Ising model on the close-packed bilayer, with J₁, J₁′, J₂, J₃′, J₄ and h

The infinite close-packed bilayer consists of the integer points (x, y, z) with z = 0 or 1 and x − y ≡ z mod 3, with metric R² = x² + xy + y² + 2z². Each site has a spin σ = ±1, and H = Σ J σᵢσⱼ − Σ h σᵢ, counting each pair once, with couplings labelled by symmetry class.

class | R² | example | pairs per site
1 | 3 | (0,0,0) to (1,1,0), Δz = 0 | 3
1′ | 3 | (0,0,0) to (1,0,1), Δz = ±1 | 3/2
2 | 6 | (0,0,0) to (0,2,1) | 3/2
3′ | 9 | (0,0,0) to (2,1,1), Δz = ±1 | 3
4 | 12 | (0,0,0) to (2,2,0) | 3

Bound the ground-state energy per site, E₀, for (J₁, J₁′, J₂, J₃′, J₄, h) = (4, 1, 2, 1, 1, 1), (5, 1, 4, 3, −2, 18) and (5, 1, 1, −2, 2, 36).

With spatial averages M = ⟨σ⟩ and C = ⟨σᵢσⱼ⟩, the energy per site is E = 3J₁C₁ + (3/2)J₁′C₁′ + (3/2)J₂C₂ + 3J₃′C₃′ + 3J₄C₄ − hM. An inequality that holds in every state of a small cluster can be averaged over all the cluster's symmetry images. That makes it a linear constraint on these moments in any configuration, periodic or not. Below, a, b, c, … are the values on a cluster's sites, in order, and brackets give the classes of their pairs. Each step adds a constraint that the last optimum violates, and minimizes E again. The steps were picked from a wider search, with the final certificate known.

For (4, 1, 2, 1, 1, 1), E = −M + 12C₁ + (3/2)C₁′ + 3C₂ + 3C₃′ + 3C₄. Term by term, E ≥ −47/2 at the moments (M, C₁, C₁′, C₂, C₃′, C₄) = (1, −1, −1, −1, −1, −1).
On the pair a (0,0,0), b (2,2,0) [in class 4], L₁ = ⟨(1−a)(1−b)⟩ = 1 − 2M + C₄ ≥ 0. It was −2 at the last optimum; now linear programming gives E ≥ −45/2 at (0, −1, −1, −1, −1, −1).
On the equilateral triangle a (0,0,0), b (1,1,0), c (−1,2,0) [all pairs in class 1], ⟨(a+b+c)²⟩ = 3 + 6C₁ ≥ 1, as the sum is odd, so L₂ = 1 + 3C₁ ≥ 0. It was −2; now E ≥ −29/2 at (0, −1/3, −1, −1, −1, −1).
On (0,0,0), (2,1,1), (0,2,1) [bc in class 1; ac in 2; ab in 3′], (a+b+c)² ≥ 1 gives L₃ = 1 + C₁ + C₂ + C₃′ ≥ 0. It was −4/3; now E ≥ −21/2 at (0, −1/3, −1, −1, 1/3, −1).
On (0,0,0), (2,2,0), (−2,4,0) [all pairs in class 4], (a+b+c)² ≥ 1 gives L₄ = 1 + 3C₄ ≥ 0. It was −2; now E ≥ −53/6 at (1/3, −1/3, −1, −1, 1/3, −1/3).
On (0,0,0), (1,1,0), (1,0,1) [ab in 1; ac, bc in 1′], (a+b+c)² ≥ 1 gives L₅ = 1 + C₁ + 2C₁′ ≥ 0. It was −4/3; now E ≥ −47/6 at (1/3, −1/3, −1/3, −1, 1/3, −1/3).
On (0,0,0), (2,2,0), (0,2,1) [ac, bc in 2; ab in 4], (a+b+c)² ≥ 1 gives L₆ = 1 + 2C₂ + C₄ ≥ 0. It was −4/3, but (1/3, −1/3, −1/3, −1/3, −1/3, −1/3) still reaches −47/6.
On the rectangle a (2,−1,0), b (0,0,0), c (2,1,1), d (0,2,1) [ab, cd in 1; ac, bd in 2; ad, bc in 3′], ⟨(a+b+c+d−1)²⟩ = 5 − 8M + 4C₁ + 4C₂ + 4C₃′ ≥ 1, so L₇ = 1 − 2M + C₁ + C₂ + C₃′ ≥ 0. It was −2/3; now E ≥ −15/2 at (0, −1/3, −1/3, −1/3, −1/3, −1/3).
On a (2,−1,0), b (0,0,0), c (1,1,0), d (2,1,1), e (0,2,1) [ab, ac, bc, de in 1; cd, ce in 1′; ad, be in 2; ae, bd in 3′], ⟨(a+b+c+d+e)²⟩ = 5 + 8C₁ + 4C₁′ + 4C₂ + 4C₃′ ≥ 1, so L₈ = 1 + 2C₁ + C₁′ + C₂ + C₃′ ≥ 0. It was −2/3; now E ≥ −13/2 at (0, −1/3, 1/3, −1/3, −1/3, −1/3).
The certificate is E + 13/2 = (5/2)L₂ + L₃ + L₄ + (1/2)L₇ + (3/2)L₈, in which no term is negative. From above, a search of periodic cells suggests σ = −1 only where y ≡ 0, 1 mod 4 (8-site cell). Per cell 16 of 24, 4 of 12, 8 of 12, 16 of 24 and 16 of 24 pairs are antiparallel, which matches the optimum, so E₀ = −13/2.
Relative to the ordering energy (a uniformly random configuration’s energy minus this one’s), 13/2, the gap went 262%, 246%, 123%, 62%, 36%, 21%, 21%, 15%, 0, and dropping one constraint reopens it to 77% (L₂), 10% (L₃), 31% (L₄), 5.1% (L₇) or 15% (L₈). For general couplings the multipliers are (2J₁ − J₁′ − 2J₃′)/2 on L₂, (6J₃′ − 3J₁′ − h)/2 on L₃, (2J₃′ + 4J₄ − J₂)/4 on L₄, (3J₂ − 6J₃′)/4 on L₆, h/2 on L₇ and 3J₁′/2 on L₈. Varying h alone, the proof holds for 0 ≤ h ≤ 3.

For (5, 1, 4, 3, −2, 18), E = −18M + 15C₁ + (3/2)C₁′ + 6C₂ + 9C₃′ − 6C₄. With L₁ to L₈, E ≥ −41/2 at (1, −1/3, −1/3, 1, 1/3, 1).
On (0,0,0), (1,1,0) [in class 1], L₉ = ⟨(1−a)(1−b)⟩ = 1 − 2M + C₁ ≥ 0. It was −4/3, but (1/3, −1/3, −1/3, 1, −1, 1) still reaches −41/2.
On a (0,0,0), b (3,0,0), c (1,1,0), d (2,2,0), e (3,−1,1), f (1,0,1), g (0,2,1) [ac, bc, bd, cd, ef, fg in 1; af, be, cf, cg in 1′; ag, bf, ce, dg in 2; ab, eg in a further class 3, with R² = 9; ae, bg, de, df in 3′; ad in 4], ⟨(b+c+2d+e+f+g−a−1)²⟩ = 11 − 12M + 12C₁ + 4C₁′ + 6C₂ + 8C₃′ − 4C₄ ≥ 1, so L₁₀ = 5 − 6M + 6C₁ + 2C₁′ + 3C₂ + 4C₃′ − 2C₄ ≥ 0. It was −8/3; now E ≥ −37/2 at (1/3, −1/3, 1, 1, −1, 1).
On (0,0,0), (2,2,0), (1,0,1) [ac in 1′; bc in 3′; ab in 4], (b+c−a)² ≥ 1 gives L₁₁ = 1 − C₁′ + C₃′ − C₄ ≥ 0. It was −2; now E ≥ −31/2 at (1/3, −1/3, 1/3, −1/3, 1/3, 1).
On a (0,0,0), b (1,1,0), c (−1,2,0), d (2,2,0), e (0,3,0), add these lines, whose means follow the arrows:
  −(a + d) − 2(b + c + e) → −8M
  2(ac + bc + be + ce + de) + ab + bd → 12C₁
  −2ad → −2C₄
Over 2⁵ states the least sum is −6, so L₁₂ = 3 − 4M + 6C₁ − C₄ ≥ 0. It was −4/3; now E ≥ −15 at (1/2, 0, 0, 0, 0, 1).
On a (2,−1,0), b (0,0,0), c (1,1,0), d (0,3,0), e (1,0,1), f (−1,1,1), g (2,1,1), k (0,2,1) [ab, ac, bc, cd, ef, eg, ek, fk, gk in 1; ae, be, bf, ce, cg, ck, dk in 1′; ag, bk, cf, dg in 2; bd, fg in 3; af, ak, bg, de, df in 3′; ad in 4], ⟨(2a+b+c−d+e+f+g+k−2)²⟩ = 15 − 28M + 18C₁ + 12C₁′ + 6C₂ + 6C₃′ − 4C₄ ≥ 1, so L₁₃ = 7 − 14M + 9C₁ + 6C₁′ + 3C₂ + 3C₃′ − 2C₄ ≥ 0. It was −2; now E ≥ −57/4 at (1/4, −1/6, 1/6, −1/2, 1/6, 1).
The certificate is E + 57/4 = (21/8)L₇ + (3/4)L₁₀ + (9/4)L₁₁ + (3/4)L₁₂ + (3/8)L₁₃ + (3/4)(1 − C₄). Take σ = −1 only at (0,0,0), (1,0,1), (2,1,1), with periods (2,2,0), (−2,4,0) (8-site cell). Per cell 14 of 24, 5 of 12, 9 of 12, 10 of 24 and 0 of 24 pairs are antiparallel, which matches the optimum, so E₀ = −57/4.
Relative to the ordering energy, 57/4, the gap went 44%, 44%, 30%, 8.8%, 5.3%, 0, and dropping one constraint reopens it to 9.2% (L₇), 3.2% (L₁₀), 21% (L₁₁), 5.3% (L₁₂) or 5.3% (L₁₃). The simpler choice of σ = −1 only where x + y + z ≡ 0 mod 2 (4-site cell) has moments (0, −1/3, 1/3, −1, 1/3, 1), so the certificate's nonzero term is L₁₃ = 2, and it lies (3/8)·2 = 3/4 above the lower bound.

For (5, 1, 1, −2, 2, 36), E = −36M + 15C₁ + (3/2)C₁′ + (3/2)C₂ − 6C₃′ + 6C₄. With L₁ to L₁₃, E ≥ −26 at (1/3, −1/3, −1/3, −1/3, 1, −1/3).
On (−2,1,0), (0,3,0), (1,0,1) [ac, bc in 3′; ab in 4], (a+b−c)² ≥ 1 gives L₁₄ = 1 − 2C₃′ + C₄ ≥ 0. It was −4/3; now E ≥ −45/2 at (1, 1, 0, −1, 1, 1).
On (0,0,0), (0,2,1) [in class 2], L₁₅ = ⟨(1−a)(1−b)⟩ = 1 − 2M + C₂ ≥ 0. It was −2; now E ≥ −43/2 at (1/3, −1/3, 0, −1/3, 1/3, −1/3).
On a (1,−2,0), b (2,−1,0), c (0,0,0), d (3,0,0), e (1,1,0), f (−1,2,0), g (0,−1,1), k (1,0,1), l (2,1,1), add:
  −4(a + c + d + e + g + l) − 5k − 7b → −36M
  ab + ac + bc + bd + be + ce + cf + de + ef + gk + kl → 11C₁
  bk + ck + ek → 3C₁′
  3(bg + bl) + ak + dk → 8C₂
  −3(fg + fl) → −6C₃′
  3gl + ad + af + df → 6C₄
  ae + cd − 2bf → 0, in class 3
Over 2⁹ states the least sum is −18, so L₁₆ = 18 − 36M + 11C₁ + 3C₁′ + 8C₂ − 6C₃′ + 6C₄ ≥ 0. It was −13/3; now E ≥ −21 at (1/3, −1/3, −1/3, 1/3, 1/3, −1/3).
On a (1,−2,0), b (2,−1,0), c (0,0,0), d (3,0,0), e (1,1,0), f (−1,2,0), g (1,0,1), k (−1,1,1), l (0,2,1), add:
  −4(a + c + d + e + k + l) − 5g − 7f → −36M
  3kl + ab + ac + bc + bd + be + ce + cf + de + ef + gk + gl → 14C₁
  3(fk + fl) + cg + eg → 8C₁′
  ag + dg + fg → 3C₂
  −3(bk + bl) → −6C₃′
  ad + af + df → 3C₄
  ae + cd − 2bf → 0, in class 3
Over 2⁹ states the least sum is −18, so L₁₇ = 18 − 36M + 14C₁ + 8C₁′ + 3C₂ − 6C₃′ + 3C₄ ≥ 0. It was −10/3; now E ≥ −226/11 at (1/3, −1/3, 5/33, 5/33, 1/3, −1/3).
On the tetrahedron a (0,0,0), b (1,1,0), c (−1,2,0), d (0,−1,1) [ab, ac, bc in 1; ad in 1′; bd, cd in 3′], ⟨(a+b+c−d−1)²⟩ = 5 − 4M + 6C₁ − 2C₁′ − 4C₃′ ≥ 1, so L₁₈ = 2 − 2M + 3C₁ − C₁′ − 2C₃′ ≥ 0. It was −16/33; now E ≥ −138/7 at (5/7, 3/7, 3/7, 3/7, 5/7, 3/7).
The certificate is E + 138/7 = (321/70)L₁ + (279/70)L₉ + (3/70)L₁₆ + (27/70)L₁₇ + (12/7)L₁₈. Take σ = −1 only where x − 2y ≡ 0 mod 7 (14-site cell). Per cell 12 of 42, 6 of 21, 6 of 21, 6 of 42 and 12 of 42 pairs are antiparallel, which matches the optimum, so E₀ = −138/7.
Relative to the ordering energy, 138/7, the gap went 32%, 14%, 9.1%, 6.5%, 4.2%, 0, and dropping one constraint reopens it to 12% (L₁), 8.2% (L₉), 0.43% (L₁₆), 6.5% (L₁₇) or 4.2% (L₁₈). The simpler choice of σ = −1 only where y ≡ 0 mod 3 (6-site cell) has moments (1/3, −1/3, 1/9, 1/9, 1/9, −1/3), so the certificate's nonzero terms are L₁₆ = 8/9 and L₁₇ = 8/9, and it lies (3/70)·(8/9) + (27/70)·(8/9) = 8/21 above the lower bound.

The searches whose results were kept took 2 s.